Sums of squares for a spin-½ chain with XX, XZ, ZX and YY terms

Each site n ∈ ℤ has a spin ½, with Pauli matrices Xₙ, Yₙ, Zₙ, and

H = Σₙ [XₙXₙ₊₁ − 0.5 (XₙZₙ₊₁ + ZₙXₙ₊₁) − 0.25 YₙYₙ₊₁].

Bound the ground-state energy per site, e, by writing H as a constant plus squares.

Bounds are rounded outwards (lower ones down, upper ones up), but values after ≈ are rounded to the nearest. Gaps come from the printed numbers.

Term by term, e ≥ −2.25. Anticommuting terms do better, with a term shared among its translates where that helps: (−0.25X₁Z₂ − 0.25X₂Z₃)² = 0.125 and (X₁X₂ − 0.5Z₁X₂ − 0.25Y₂Y₃)² = 1.3125, so e ≥ −√0.125 − √1.3125 ≥ −1.500.

A square A†A has a nonnegative mean, and a Pauli string's lies in [−1, 1]. Write ≃ for equality once summed over translates.
A = 11 − 3Y₁Y₂ + 8X₂X₃ − 4X₂Z₃ − 4Z₂X₃ has A†A = 226 − 66Y₁Y₂ + 176X₂X₃ − 88X₂Z₃ + 32Y₂Y₃ − 88Z₂X₃ ≃ 226 + 176X₁X₂ − 88X₁Z₂ − 34Y₁Y₂ − 88Z₁X₂.
The summand of H is then ≃ (1/176) A†A − 113/88 − (5/88) Y₁Y₂, so e ≥ −113/88 − 5/88 = −59/44 ≈ −1.3409.

A better choice:
B = 5 + 4X₁X₂ + X₁Z₂ − 3Z₁X₂ − 3Z₂X₃ has B†B = 60 + 40X₁X₂ + 10X₁Z₂ − 6Y₁Y₂ − 30Z₁X₂ − 30Z₂X₃ − 6X₁X₃ ≃ 60 + 40X₁X₂ + 10X₁Z₂ − 6Y₁Y₂ − 60Z₁X₂ − 6X₁X₃.
C = 11 − 2X₁Z₂ − 3Y₁Y₂ + 8X₂X₃ − 4X₂Z₃ − 2Z₂X₃ has C†C = 218 − 44X₁Z₂ − 66Y₁Y₂ + 12Z₁X₂ + 176X₂X₃ − 88X₂Z₃ + 16Y₂Y₃ − 44Z₂X₃ + 8X₁X₃ ≃ 218 + 176X₁X₂ − 132X₁Z₂ − 50Y₁Y₂ − 32Z₁X₂ + 8X₁X₃.
The summand of H is then ≃ 0.0061 B†B + 0.00425 C†C − 1.2925 + 0.008 X₁X₂ − 0.0009 Y₁Y₂ + 0.002 Z₁X₂ + 0.0026 X₁X₃, so e ≥ −1.2925 − 0.008 − 0.0009 − 0.002 − 0.0026 = −1.306.

A better choice:
D = 8 − 2X₁Z₂ − 2Y₁Y₂ + 6X₂X₃ − 3X₂Z₃ − Z₂X₃ has D†D = 118 − 32X₁Z₂ − 32Y₁Y₂ + 8Z₁X₂ + 96X₂X₃ − 48X₂Z₃ + 6Y₂Y₃ − 16Z₂X₃ + 4X₁X₃ ≃ 118 + 96X₁X₂ − 80X₁Z₂ − 26Y₁Y₂ − 8Z₁X₂ + 4X₁X₃.
E = 7 − 2Y₁Y₂ + 5X₂X₃ − 3X₂Z₃ + Y₂Y₃ − 3Z₂X₃ has E†E = 97 − 28Y₁Y₂ + 70X₂X₃ − 48X₂Z₃ + 32Y₂Y₃ − 48Z₂X₃ − 10Z₂Z₃ − 4Y₁Y₃ ≃ 97 + 70X₁X₂ − 48X₁Z₂ + 4Y₁Y₂ − 48Z₁X₂ − 10Z₁Z₂ − 4Y₁Y₃.
F = 12 − iY₁ + 4iY₂ − 3iY₃ + 9X₂X₃ + X₂Z₃ − 2Y₂Y₃ − 2Z₂X₃ − 9Z₃X₄ has F†F = 341 − 8Y₁Y₂ + 194X₂X₃ + 86X₂Z₃ − 76Y₂Y₃ − 124Z₂X₃ + 16Z₂Z₃ + 54X₃X₄ − 216Z₃X₄ + 6Y₁Y₃ − 18X₂X₄ ≃ 341 + 248X₁X₂ + 86X₁Z₂ − 84Y₁Y₂ − 340Z₁X₂ + 16Z₁Z₂ − 18X₁X₃ + 6Y₁Y₃.
The summand of H is then ≃ 0.0064 D†D + 0.0017 E†E + 0.00108 F†F − 1.28838 − 0.00124 X₁X₂ + 0.00072 X₁Z₂ + 0.00032 Y₁Y₂ − 0.00028 Z₁Z₂ − 0.00616 X₁X₃ + 0.00032 Y₁Y₃, so e ≥ −1.29742, after subtracting the sizes of the leftover strings.

Matrix-product states of bond dimension χ give e ≤ −1.2496 (χ = 2), −1.2499 (χ = 4) and −1.24999 (χ = 8 to 32). From its unrounded means, the best has ⟨D†D⟩ = 4.07, ⟨E†E⟩ = 2.7 and ⟨F†F⟩ = 10.51. With their weights these contribute 0.0260 + 0.0046 + 0.0114 = 0.0420 to its excess of about 0.0474 over −1.29742, and the leftover strings the rest. The best product state found has −1.20711, which puts the correlation energy at about 0.04288. Gaps to −1.24999 below are fractions of that.

A semidefinite program finds the best squares built from all strings, of limited length, in a window of sites, with leftover terms of H bounded by their size:

most factors | most sites spanned | window | strings | e ≥ | gap | time
1 | 1 | 4 | 13 | −1.665 | 968% | 0.02 s
1 | 1 | 12 | 37 | −1.665 | 968% | 0.03 s
2 | 2 | 4 | 40 | −1.289 | 91% | 0.03 s
2 | 2 | 10 | 112 | −1.263 | 30% | 0.2 s
2 | 3 | 6 | 100 | −1.265 | 35% | 0.2 s
3 | 3 | 4 | 112 | −1.289 | 91% | 0.09 s
3 | 3 | 6 | 208 | −1.2572 | 17% | 0.7 s
2 | 3 | 10 | 184 | −1.262 | 28% | 1 s
3 | 3 | 8 | 304 | −1.2517 | 4.0% | 5 s
3 | 4 | 6 | 397 | −1.2572 | 17% | 3 s

So −1.2517 ≤ e ≤ −1.24999. The lower bound comes from the row (3, 3, 8), by a separate certificate that is not printed.

uncertified mean | best row's optimum | trial state
XₙXₙ₊₁ | −0.791 | −0.797
XₙZₙ₊₁ | 0.410 | 0.407
ZₙXₙ₊₁ | 0.410 | 0.407
YₙYₙ₊₁ | 0.200 | 0.186
ZₙZₙ₊₁ | 0.029 | 0.017
XₙXₙ₊₂ | 0.791 | 0.797
YₙYₙ₊₂ | 0.022 | 0.019